Choosing moments to bound the energy of a C₁₂H₁₂ hydrocarbon with one square in the extended Hubbard model

The molecule is C₁₂H₁₂, with the SMILES C=CC(C=C)=C1C(=C)C(=C)C1=C. Its 12 carbons, numbered in that order, have one π orbital each, and the 12 bonds are 1–2–3–4–5, 6–7–8, 9–10, 11–12, 3–6, 6–11, 7–9 and 9–11. The Hamiltonian is H = −t Σ hᵢⱼ + U Σ nᵢ↑nᵢ↓ + V Σ (nᵢ − 1)(nⱼ − 1), where hᵢⱼ = Σσ (c†ᵢσ cⱼσ + h.c.) hops along a bond. Here t = 1, U = 6 and V = 1 on the bonds, so energies are in units of t.

E₀ is the lowest energy of this finite lattice model with 12 π electrons. Which of 11 families of constraints raise a lower bound on it most cheaply?

Bounds are rounded outwards (lower ones down, upper ones up), and in the table of candidates, shares between 1.5% and 2% are rounded down. Unless stated otherwise, gaps and percentages come from the printed numbers.

The Hückel levels are ±2.474, ±1.784, ±1 (twice), ±0.781 and ±0.290, so 12 free electrons close a shell below a gap of 0.580, at a total of −14.66. With the interaction, the best determinant found, which breaks spin symmetry with |n↑ − n↓| up to 0.92, gives E₀ ≤ −4.449, and a Lanczos vector of spin 0 over 853,776 determinants gives E₀ ≤ −5.648. Their difference, 1.199, serves as the correlation energy.

A ground state makes the matrix ⟨A†B⟩ positive semidefinite for A, B in any list of operators, and has ⟨A†(Σnᵢ − 12)⟩ = 0, so the least ⟨H⟩ under these conditions is a lower bound. The first list has 1, cᵢσ, nᵢ, nᵢ↑nᵢ↓, cᵢ↑cᵢ↓, the spins Sᵢ and their adjoints. Averaging over spin rotations, particle–hole conjugation and the four permutations of the atoms that preserve H leaves 162 unknown moments, and the bound is −14.660, which up to rounding is no better than dropping the interaction. No state has the optimal moments found. They make atom 9 empty, single and double with probabilities p₀ = 0.000, p₁ = 1.000 and p₂ = 0.000, for which Cauchy–Schwarz limits √(⟨h₇₉⟩² + ⟨h₉,₁₀⟩² + ⟨h₉,₁₁⟩²) to √(8p₁)(√p₀ + √p₂) = 0.00, yet they have √(0.688² + 1.730² + 0.688²) = 1.98.

At atom 3 the equations of motion are
  [c₃↑, H] = −c₂↑ − c₄↑ − c₆↑ + 6n₃↓c₃↑ + φc₃↑,
  [n₃↓c₃↑, H] = 6n₃↓c₃↑ + φn₃↓c₃↑ − (n₃↓c₂↑ − S⁻₃c₂↓ + c†₂↓c₃↑c₃↓) − (n₃↓c₄↑ − S⁻₃c₄↓ + c†₄↓c₃↑c₃↓) − (n₃↓c₆↑ − S⁻₃c₆↓ + c†₆↓c₃↑c₃↓),
where φ = (n₂ − 1) + (n₄ − 1) + (n₆ − 1) is the potential of the other atoms.
They suggest some of these 11 candidates, each taken together with adjoints, spin-rotated images and i ↔ j:
- Hubbard operators: nᵢ↓cᵢ↑ on the 12 atoms
- bond hops: c†ᵢσ cⱼσ′ on the 12 bonds
- spin-dressed electrons: Sᶻᵢcⱼ↑ + S⁻ᵢcⱼ↓ on the 12 bonds
- charge-dressed electrons: nᵢcⱼ↑ on the 12 bonds
- pair-dressed holes: c†ⱼ↓cᵢ↑cᵢ↓ on the 12 bonds
- exchange operators: Sᵢ·Sⱼ on the 12 bonds
- distant spin dressings: Sᶻᵢcₖ↑ + S⁻ᵢcₖ↓ on the 15 pairs i, k two bonds apart
- distant pair dressings: c†ₖ↓cᵢ↑cᵢ↓ on the 15 pairs i, k two bonds apart
- two-site density matrices: ρ ⪰ 0 on the 12 bonds
- three-site density matrices: ρ ⪰ 0 on the 17 connected triples
- stationarity conditions: ⟨[H, A†B]⟩ = 0, true of any eigenstate, for A and B of the form cᵢ↑ or nᵢ↓cᵢ↑

Each round tries every candidate left. The table gives the share of the remaining gap that it closes, and in brackets the moments that it adds. Of those that close at least 2% and a third of the round's largest share, the best per added moment is kept. A row ends when its family is kept. We stop after six rounds. Figures for sets whose bounds aren't printed use unrounded values.

candidate | round 1 | round 2 | round 3 | round 4 | round 5 | round 6
Hubbard operators | 75% (46) | 60% (39)
bond hops | 85% (161) | 74% (161) | 46% (161) | 7% (151) | 26% (141) | 6% (114)
spin-dressed electrons | 0% (107) | 31% (100) | 45% (152) | 42% (228)
charge-dressed electrons | 67% (107) | 45% (100) | 53% (152)
pair-dressed holes | 51% (93) | 16% (93) | 8% (145) | 34% (228) | 28% (304) | 18% (260)
exchange operators | 0% (82) | 0% (82) | 0% (82) | 0% (82) | 0% (82) | 0% (55)
distant spin dressings | 0% (141) | 9% (141) | 14% (203) | 27% (318) | 46% (399) | 17% (382)
distant pair dressings | 0% (157) | 4% (157) | 11% (219) | 7% (334) | 4% (415) | 5% (381)
two-site density matrices | 43% (7)
three-site density matrices | 76% (327) | 58% (320) | 41% (304) | 17% (260) | 46% (216)
stationarity conditions | 0% (60) | 0% (60) | 0% (60) | 1.8% (44) | 2% (44) | 5% (34)

round | added | moments | largest block | seconds for the kept set | E₀ ≥ | gap/correlation energy
1 | two-site density matrices | 169 | 9 | 0.1 | −10.827 | 432%
2 | Hubbard operators | 208 | 16 | 0.1 | −7.695 | 171%
3 | charge-dressed electrons | 360 | 30 | 0.2 | −6.617 | 81%
4 | spin-dressed electrons | 588 | 44 | 0.5 | −6.210 | 47%
5 | three-site density matrices | 804 | 44 | 1.0 | −5.951 | 25%
6 | pair-dressed holes | 1064 | 58 | 1.7 | −5.897 | 21%

The spin-dressed electrons work together with the two-site density matrices: they raise the bound by under 0.001 in round 1, but by 1.595 in round 2. Once the Hubbard operators are in, the gain from bond hops falls from 3.851 to 0.948. Leaving one family out of the final set multiplies its gap by 1.00 (two-site density matrices), 3.1 (Hubbard operators), 1.82 (charge-dressed electrons), 2.2 (spin-dressed electrons), 1.63 (three-site density matrices) and 1.22 (pair-dressed holes).

Here are some uncertified moments of the optima found, beside the symmetry-averaged trial state's. Spin correlations are left out where the energy needn't fix them yet.

moment | round 1 | round 2 | round 6 | trial state
⟨n₁↑n₁↓⟩ | 0.054 | 0.062 | 0.051 | 0.052
⟨n₂↑n₂↓⟩ | 0.054 | 0.093 | 0.076 | 0.074
⟨n₃↑n₃↓⟩ | 0.051 | 0.103 | 0.093 | 0.089
⟨n₆↑n₆↓⟩ | 0.047 | 0.103 | 0.092 | 0.086
⟨n₇↑n₇↓⟩ | 0.047 | 0.103 | 0.091 | 0.087
⟨h₁₂⟩ | 1.238 | 1.256 | 1.105 | 1.148
⟨h₂₃⟩ | 1.203 | 0.857 | 0.683 | 0.606
⟨h₃₆⟩ | 0.973 | 0.943 | 0.943 | 0.944
⟨h₆₇⟩ | 0.870 | 0.810 | 0.661 | 0.562
⟨h₇₈⟩ | 1.167 | 1.118 | 1.044 | 1.094
⟨S₁·S₂⟩ | – | – | −0.547 | −0.577
⟨S₂·S₃⟩ | – | – | −0.235 | −0.184
⟨S₃·S₆⟩ | – | – | −0.398 | −0.401
⟨S₆·S₇⟩ | – | – | −0.201 | −0.167

The mean occupations per one-electron orbital, each rounded on its own, are:

level | round 1 | round 2 | round 6 | trial state
−2.474 | 1.967 | 1.931 | 1.816 | 1.786
−1.784 | 1.771 | 1.863 | 1.740 | 1.709
−1.000 | 2.000 | 1.696 | 1.610 | 1.608
−0.781 | 1.874 | 1.643 | 1.564 | 1.549
−0.290 | 1.695 | 1.282 | 1.306 | 1.351
0.290 | 0.305 | 0.718 | 0.694 | 0.650
0.781 | 0.126 | 0.357 | 0.436 | 0.451
1.000 | 0.000 | 0.304 | 0.390 | 0.392
1.784 | 0.229 | 0.137 | 0.260 | 0.291
2.474 | 0.033 | 0.069 | 0.184 | 0.214

With the multipliers checked in interval arithmetic, the families kept give −5.897 ≤ E₀ ≤ −5.648. For other values of V, here is the bracket with the first list and Hubbard operators, and the share of it that one more family closes.

V | 0 | 0.75 | 1.5 | 3 | 6
E₀ ≤ | −4.950 | −5.456 | −6.077 | −8.149 | −37.785
E₀ ≥ | −6.098 | −7.387 | −9.214 | −16.392 | −41.812
bond hops | 4% | 42% | 62% | 67% | 81%
spin-dressed electrons | 56% | 30% | 14% | 6% | 3%
charge-dressed electrons | 17% | 51% | 66% | 69% | 88%
pair-dressed holes | 6% | 4% | 2% | 3% | 4%
exchange operators | 0% | 0% | 0% | 0% | 0%
distant spin dressings | 26% | 17% | 9% | 2% | 1%
distant pair dressings | 1% | 16% | 19% | 18% | 15%
two-site density matrices | 0% | 8% | 13% | 21% | 11%
three-site density matrices | 20% | 42% | 54% | 64% | 83%
stationarity conditions | 0% | 0% | 0% | 0% | 0%